Symmetry sectors of the Hubbard model on the complete graph of five sites

The bonds ⟨ij⟩ are 1–2, 1–3, 1–4, 1–5, 2–3, 2–4, 2–5, 3–4, 3–5, 4–5. N electrons hop with amplitude −t, and a doubly occupied site costs U. Enclose the lowest eigenvalue E₀, and find its symmetry, for
  (a) N = 8; t = 1; U = −4
  (b) N = 8; t = 1; U = 12

The distance from E₀ to the levels of any other sector is rounded down.

(a) Label an empty site 0 and a full one 2, and order the creation operators by site, ↑ before ↓. A symmetry relabels them, and reordering gives a sign. Take Sᶻ = 0, which every multiplet has. Split the 25 states by their signs under the site swap (1 2)(3 4), the site swap (1 3)(2 4) and ↑ ↔ ↓. In a sector, the amplitudes of a few configurations fix the rest, and each row below gives Hψ at one of them.

Sector (+ + +), on 22220, 222↑↓, 22202, 22↑↓2, 2↑2↓2, 2↑↓22: [[−16, −8, 0, 0, 0, 0], [−1, −9, −1, 1, 1, 1], [0, −2, −16, −2, −2, −2], [0, 2, −2, −12, 2, 2], [0, 2, −2, 2, −12, 2], [0, 2, −2, 2, 2, −12]]. Its characteristic polynomial is x⁶ + 77x⁵ + 2412x⁴ + 39136x³ + 344224x² + 1537200x + 2665600 = (x + 10)(x + 14)²(x + 17)(x² + 22x + 80). The lowest root is −11 − √41 ≈ −17.4031.

Sector (+ + −), on 222↑↓: one level, −9.

Sector (+ − +), on 222↑↓, 22202, 22↑↓2: [[−13, −1, 1], [−2, −16, −2], [2, −2, −12]]. Its polynomial is x³ + 41x² + 548x + 2380 = (x + 10)(x + 14)(x + 17). The lowest root is −17.

Sector (+ − −), on 222↑↓, 2↑2↓2, 2↑↓22: [[−13, −1, −1], [−2, −12, 2], [−2, 2, −12]]. Each diagonal entry, less the sizes of the rest of its row, gives the start of a Gershgorin disc: −15, −16, −16. So no level is below −16.

Sector (− + +), on 222↑↓, 22202, 2↑2↓2: [[−13, −1, 1], [−2, −16, −2], [2, −2, −12]]. Its polynomial is that of (+ − +).

Sector (− + −), on 222↑↓, 22↑↓2, 2↑↓22: [[−13, −1, 1], [−2, −12, −2], [2, −2, −12]]. Gershgorin's discs start at −15, −16, −16. So no level is below −16.

Sector (− − +), on 222↑↓, 22202, 2↑↓22: [[−13, −1, −1], [−2, −16, 2], [−2, 2, −12]]. Its polynomial is that of (+ − +).

Sector (− − −), on 222↑↓, 22↑↓2, 2↑2↓2: [[−13, −1, −1], [−2, −12, 2], [−2, 2, −12]]. Gershgorin's discs start at −15, −16, −16. So no level is below −16.

So E₀ = −11 − √41 ≈ −17.4031, in sector (+ + +). Every level of the other sectors is at least 0.40 higher. Under ↑ ↔ ↓, total spin S has the sign (−1)^(N/2 − S), and only S = 0 and 1 occur. The spin is 0.

(b) Split the 25 states by their signs under the site swap (1 2)(3 4), the site swap (1 3)(2 4) and ↑ ↔ ↓.

Sector (+ + +), on 22220, 222↑↓, 22202, 22↑↓2, 2↑2↓2, 2↑↓22: [[48, −8, 0, 0, 0, 0], [−1, 39, −1, 1, 1, 1], [0, −2, 48, −2, −2, −2], [0, 2, −2, 36, 2, 2], [0, 2, −2, 2, 36, 2], [0, 2, −2, 2, 2, 36]]. Its polynomial is x⁶ − 243x⁵ + 24476x⁴ − 1308160x³ + 39133920x² − 621390800x + 4092240000 = (x − 50)(x − 40)(x − 34)²(x² − 85x + 1770). The factor x² − 85x + 1770 first vanishes at 85/2 − √145/2 ≈ 36.48. The lowest root is 34.

Sector (+ + −), on 222↑↓: one level, 39.

Sector (+ − +), on 222↑↓, 22202, 22↑↓2: [[35, −1, 1], [−2, 48, −2], [2, −2, 36]]. Its polynomial is x³ − 119x² + 4660x − 60180 = (x − 34)(x² − 85x + 1770). The factor x² − 85x + 1770 first vanishes at 85/2 − √145/2 ≈ 36.48. The lowest root is 34.

Sector (+ − −), on 222↑↓, 2↑2↓2, 2↑↓22: [[35, −1, −1], [−2, 36, 2], [−2, 2, 36]]. Its polynomial is x³ − 107x² + 3808x − 45084 = (x − 39)(x − 34)². The lowest root is 34.

Sector (− + +), on 222↑↓, 22202, 2↑2↓2: [[35, −1, 1], [−2, 48, −2], [2, −2, 36]]. Its polynomial is that of (+ − +).

Sector (− + −), on 222↑↓, 22↑↓2, 2↑↓22: [[35, −1, 1], [−2, 36, −2], [2, −2, 36]]. Its polynomial is that of (+ − −).

Sector (− − +), on 222↑↓, 22202, 2↑↓22: [[35, −1, −1], [−2, 48, 2], [−2, 2, 36]]. Its polynomial is that of (+ − +).

Sector (− − −), on 222↑↓, 22↑↓2, 2↑2↓2: [[35, −1, −1], [−2, 36, 2], [−2, 2, 36]]. Its polynomial is that of (+ − −).

So E₀ = 34, in sectors (+ + +), (+ − +), (+ − −), (− + +), (− + −), (− − +) and (− − −). Every level of the other sector is at least 5.00 higher.